A particle in a polyiamond of 39 triangles

·· ▲A ·· ▲B ▼C ▲D ·· ·· ·· ·· ··
·· ▼E ▲F ▼G ▲H ▼I ▲J ▼K ▲L ▼M ··
·· ▲N ▼O ▲P ▼Q ▲R ▼S ▲T ▼U ▲V ▼W
▲X ▼Y ·· ·· ▲Z ▼a ▲b ▼c ▲d ▼e ▲f
▼g ·· ·· ·· ▼h ▲i ▼j ·· ·· ·· ··
·· ·· ·· ·· ▲k ▼l ▲m ·· ·· ·· ··

These equilateral triangles of side 1 are joined along their common edges. Bound the lowest eigenvalue λ₁ of the continuum −∇² with hard walls. How fast do the bounds converge?

Bounds are rounded outwards (lower ones down, upper ones up), and the tabulated levels μ are rounded down. Gaps and errors come from the printed numbers.

The area is 39√3/4, so Faber–Krahn gives λ₁ ≥ 1.075. Along the three lattice directions, chord lengths ℓ are at most (5, 5, 4) in G and T; (5, 4, 4) in J, R, S, b and c; (4, 4, 4) in a. Each chord costs at least π²/ℓ², |∇ψ|² is 2/3 of the three squared derivatives' sum, and no triangle, listed or not, has a smaller Σ1/ℓ² than the first, so λ₁ ≥ (2π²/3)(1/25 + 1/25 + 1/16) ≥ 0.9376.

Crouzeix–Raviart functions are linear on each triangle and match only at edge midpoints. Their lowest level μ obeys μu = 16u − 4s, where s sums u over the other edges of an edge's two triangles. By Collatz–Wielandt, the largest s/u for any positive u on the 45 inner edges bounds μ from below:

edge | u | s | s/u ≤
AE | 7 | 22 | 3.143
BC | 14 | 33 + 17 = 50 | 3.572
BG | 33 | 14 + 41 + 62 = 117 | 3.546
CD | 17 | 14 + 45 = 59 | 3.471
DI | 45 | 17 + 71 + 73 = 161 | 3.578
EF | 22 | 7 + 41 + 31 = 79 | 3.591
FG | 41 | 33 + 22 + 31 + 62 = 148 | 3.610
FO | 31 | 22 + 41 + 19 + 29 = 111 | 3.581
GH | 62 | 33 + 41 + 71 + 76 = 221 | 3.565
HI | 71 | 45 + 62 + 76 + 73 = 256 | 3.606
HQ | 76 | 62 + 71 + 54 + 87 = 274 | 3.606
IJ | 73 | 45 + 71 + 56 + 90 = 262 | 3.590
JK | 56 | 73 + 90 + 38 = 201 | 3.590
JS | 90 | 73 + 56 + 99 + 97 = 325 | 3.612
KL | 38 | 56 + 26 + 55 = 137 | 3.606
LM | 26 | 38 + 55 = 93 | 3.577
LU | 55 | 38 + 26 + 80 + 54 = 198 | 3.600
NO | 19 | 31 + 6 + 29 = 66 | 3.474
NY | 6 | 19 + 2 = 21 | 3.500
OP | 29 | 31 + 19 + 54 = 104 | 3.587
PQ | 54 | 76 + 29 + 87 = 192 | 3.556
QR | 87 | 76 + 54 + 99 + 83 = 312 | 3.587
RS | 99 | 90 + 87 + 83 + 97 = 357 | 3.607
Ra | 83 | 87 + 99 + 46 + 66 = 298 | 3.591
ST | 97 | 90 + 99 + 80 + 81 = 350 | 3.609
TU | 80 | 55 + 97 + 81 + 54 = 287 | 3.588
Tc | 81 | 97 + 80 + 66 + 49 = 292 | 3.605
UV | 54 | 55 + 80 + 25 + 35 = 195 | 3.612
VW | 25 | 54 + 35 = 89 | 3.560
Ve | 35 | 54 + 25 + 29 + 18 = 126 | 3.600
XY | 2 | 6 + 1 = 7 | 3.500
Xg | 1 | 2 | 2.000
Za | 46 | 83 + 17 + 66 = 166 | 3.609
Zh | 17 | 46 + 14 = 60 | 3.530
ab | 66 | 83 + 46 + 66 + 42 = 237 | 3.591
bc | 66 | 81 + 66 + 42 + 49 = 238 | 3.607
bj | 42 | 66 + 66 + 19 = 151 | 3.596
cd | 49 | 81 + 66 + 29 = 176 | 3.592
de | 29 | 35 + 49 + 18 = 102 | 3.518
ef | 18 | 35 + 29 = 64 | 3.556
hi | 14 | 17 + 19 + 12 = 48 | 3.429
ij | 19 | 42 + 14 + 12 = 68 | 3.579
il | 12 | 14 + 19 + 5 + 5 = 43 | 3.584
kl | 5 | 12 + 5 = 17 | 3.400
lm | 5 | 12 + 5 = 17 | 3.400

So μ ≥ 16 − 4×65/18 = 14/9, from JS and UV. Liu's bound 1/λ₁ ≤ 1/μ + (0.1893h)² allows for what such functions miss on triangles of side h. With h = 1 it gives λ₁ ≥ 1.473. From above, take a continuous piecewise linear ψ with these values on the lattice with h = 1/2, where dots lie on the wall:

         ·       ·   ·   ·
       ·   ·   ·   4   4   ·
     ·   0   ·   6   9   8   ·   ·   ·   ·   ·
       ·   2   6  11  14  13  11   8   3   ·
         ·   5  10  14  18  19  16  10   ·   ·   ·
       ·   2   5   8  14  20  20  16   9   3   ·
     ·   0   ·   ·   ·  14  18  17  12   6   ·
   ·   0   ·       ·   7  12  12   9   6   2   ·
 ·   0   ·       ·   3   7   6   ·   ·   ·   ·   ·
   ·   ·           ·   3   3   ·
     ·               ·   1   ·
                   ·   0   0   ·
                 ·   ·   ·   ·   ·

With Σψ² = 5290 and Σψψ′ = 13794 over neighbouring pairs, λ₁ ≤ 32(15870 − 13794)/(15870 + 13794) ≤ 2.240. On finer meshes, the same two methods give:

h | edges | μ | lower | upper | gap/upper | time
1/2 | 207 | 1.8532 | 1.8229 | 2.2282 | 18% | 10 ms
1/4 | 882 | 1.9470 | 1.9385 | 2.0848 | 7.0% | 30 ms
1/8 | 3636 | 1.984185 | 1.98198 | 2.03743 | 2.7% | 80 ms
1/16 | 14760 | 1.99903 | 1.99847 | 2.02030 | 1.1% | 1.0 s (also bounding λ₂ to λ₅)

Given λ₂ ≥ 3.48 from the last mesh, Lehmann–Goerisch with 4013 quartic functions narrows this to 2.00923 ≤ λ₁ ≤ 2.00936.

Against λ₁ ≈ 2.00930, halving h divides the lower bound's error by 2.63, 2.59 and 2.52 in turn, and the upper bound's by 2.90, 2.68 and 2.56. The widest corners are 300°, where ψ grows as r^(3/5), so the factor should tend to 2^(6/5) = 2.30 rather than 4.